Matching powers in a factorization for a Morse-like well

(a) A particle on the line has H = −d²/dx² + V with V = e^(−4x) + e^(−3x) − (31/4)e^(−2x) − (5/2)e^(−x) (ħ²/2m = 1). E₀ is its lowest energy. Choose the factorization so as to cancel as much of V as possible. Does it give E₀ exactly?
(b) As in (a), with V = e^(−4x) + 4e^(−3x) − 4e^(−2x) − 13e^(−x).
(c) As in (a), with V = e^(−4x) + 6e^(−3x) + e^(−2x) − 20e^(−x).

Bounds are rounded outwards (lower ones down, upper ones up). Gaps and percentages come from the rounded numbers as printed.

(a) Put y = e^(−x) > 0, so that y′ = −y and V = y⁴ + y³ − 31y²/4 − 5y/2.

For real W(x), integrating ‖ψ′ + Wψ‖² by parts gives H = A†A + U, with A = d/dx + W and U = V + W′ − W². As A†A ≥ 0, E₀ ≥ inf U, and a number lies under U if the difference can be written with no negative term. Take W = ay² + by + k, and cancel the coefficients in U of
  y⁴: 1 − a² = 0, take a = −1
  y³: 1 − 2ab = 2b + 1 = 0, so b = −1/2
  y²: −2ak − b² − 2a − 31/4 = 2k − 6 = 0, so k = 3

With W = −y² − y/2 + 3,
  W′ = 2y² + y/2 and W² = y⁴ + y³ − 23y²/4 − 3y + 9
  U = y − 9
  U + 9 = y ≥ 0
so E₀ ≥ −9, though not with equality, as U isn't constant.

It pays to cancel less. For W = 7/3 − y²,
  W′ = 2y² and W² = y⁴ − 14y²/3 + 49/9
  U = y³ − 13y²/12 − 5y/2 − 49/9
  U + 67/8 = y³ − 13y²/12 − 5y/2 + 211/72 = (y − 4/3)²(y + 169/108) + (1/54)(y − 17/6)² ≥ 0
so E₀ ≥ −67/8 > −8.38.

Upper bound. The mean energy of any trial state is at least E₀. Take ψ = φ = y^(11/2) e^(−4y), so that ψ′/φ = 4y − 11/2. Averaging over the normalized φ², ⟨yⁿ⁺¹⟩/⟨yⁿ⟩ = (n + 11)/8, so ⟨y⟩ = 11/8, ⟨y²⟩ = 33/16, ⟨y³⟩ = 429/128 and ⟨y⁴⟩ = 3003/512. Then
  kinetic = ⟨16y² − 44y + 121/4⟩ = 33 − 121/2 + 121/4 = 11/4
  potential = ⟨y⁴ + y³ − 31y²/4 − 5y/2⟩ = 3003/512 + 429/128 − 1023/64 − 55/16 = −5225/512
and E₀ ≤ 11/4 − 5225/512 = −3817/512 < −7.45.

So −8.38 ≤ E₀ ≤ −7.45, a gap of 16% of the zero-point energy (5.81). Numerically (uncertified) E₀ ≈ −7.581. On the same scale the lower bounds −9.00 and −8.38 miss it by 24% and 14%, and the upper by 2.3%.

(b) Put y = e^(−x) > 0, so that y′ = −y and V = y⁴ + 4y³ − 4y² − 13y.

Take W = ay² + by + k, and cancel the coefficients in U of
  y⁴: 1 − a² = 0, take a = −1
  y³: 4 − 2ab = 2b + 4 = 0, so b = −2
  y²: −2ak − b² − 2a − 4 = 2k − 6 = 0, so k = 3

With W = −y² − 2y + 3,
  W′ = 2y² + 2y and W² = y⁴ + 4y³ − 2y² − 12y + 9
  U = y − 9
  U + 9 = y ≥ 0
so E₀ ≥ −9, though not with equality, as U isn't constant.

It pays to cancel less. For W = −y² − 39y/20 + 113/40,
  W′ = 2y² + 39y/20 and W² = y⁴ + 39y³/10 − 739y²/400 − 4407y/400 + 12769/1600
  U = y³/10 − 61y²/400 − 13y/400 − 12769/1600
  U + 323/40 = y³/10 − 61y²/400 − 13y/400 + 151/1600 = (y − 1)²(y/10 + 1/100) + (3/80)(y − 3/2)² ≥ 0
so E₀ ≥ −323/40 = −8.075.

Upper bound. Take ψ = φ = y^(11/3) e^(−4y), so that ψ′/φ = 4y − 11/3. Averaging over the normalized φ², ⟨yⁿ⁺¹⟩/⟨yⁿ⟩ = (3n + 22)/24, so ⟨y⟩ = 11/12, ⟨y²⟩ = 275/288, ⟨y³⟩ = 1925/1728 and ⟨y⁴⟩ = 59675/41472. Then
  kinetic = ⟨16y² − 88y/3 + 121/9⟩ = 275/18 − 242/9 + 121/9 = 11/6
  potential = ⟨y⁴ + 4y³ − 4y² − 13y⟩ = 59675/41472 + 1925/432 − 275/72 − 143/12 = −408133/41472
and E₀ ≤ 11/6 − 408133/41472 < −8.007.

So −8.075 ≤ E₀ ≤ −8.007, a gap of 1.6% of the zero-point energy (4.36). Numerically (uncertified) E₀ ≈ −8.0455. On the same scale the lower bounds −9.000 and −8.075 miss it by 22% and 0.68%, and the upper by 0.88%.

(c) Put y = e^(−x) > 0, so that y′ = −y and V = y⁴ + 6y³ + y² − 20y.

Take W = ay² + by + k, and cancel the coefficients in U of
  y⁴: 1 − a² = 0, take a = −1
  y³: 6 − 2ab = 2b + 6 = 0, so b = −3
  y²: −2ak − b² − 2a + 1 = 2k − 6 = 0, so k = 3

With W = −y² − 3y + 3,
  W′ = 2y² + 3y and W² = y⁴ + 6y³ + 3y² − 18y + 9
  U = y − 9
  U + 9 = y ≥ 0
so E₀ ≥ −9, though not with equality, as U isn't constant.

It pays to cancel less. For W = −y² − 89y/30 + 43/15,
  W′ = 2y² + 89y/30 and W² = y⁴ + 89y³/15 + 2761y²/900 − 3827y/225 + 1849/225
  U = y³/15 − 61y²/900 − 11y/450 − 1849/225
  U + 33/4 = y³/15 − 61y²/900 − 11y/450 + 29/900 = (y − 1)²(y/15 + 1/180) + (3/50)(y − 2/3)² ≥ 0
so E₀ ≥ −33/4 = −8.25.

Upper bound. Take ψ = φ = y^(7/2) e^(−14y/3), so that ψ′/φ = 14y/3 − 7/2. Averaging over the normalized φ², ⟨yⁿ⁺¹⟩/⟨yⁿ⟩ = 3(n + 7)/28, so ⟨y⟩ = 3/4, ⟨y²⟩ = 9/14, ⟨y³⟩ = 243/392 and ⟨y⁴⟩ = 3645/5488. Then
  kinetic = ⟨196y²/9 − 98y/3 + 49/4⟩ = 14 − 49/2 + 49/4 = 7/4
  potential = ⟨y⁴ + 6y³ + y² − 20y⟩ = 3645/5488 + 729/196 + 9/14 − 15 = −54735/5488
and E₀ ≤ 7/4 − 54735/5488 = −45131/5488 < −8.2235.

So −8.2500 ≤ E₀ ≤ −8.2235, a gap of 0.67% of the zero-point energy (3.93). Numerically (uncertified) E₀ ≈ −8.23852. On the same scale the lower bounds −9.0000 and −8.2500 miss it by 19% and 0.29%, and the upper by 0.38%.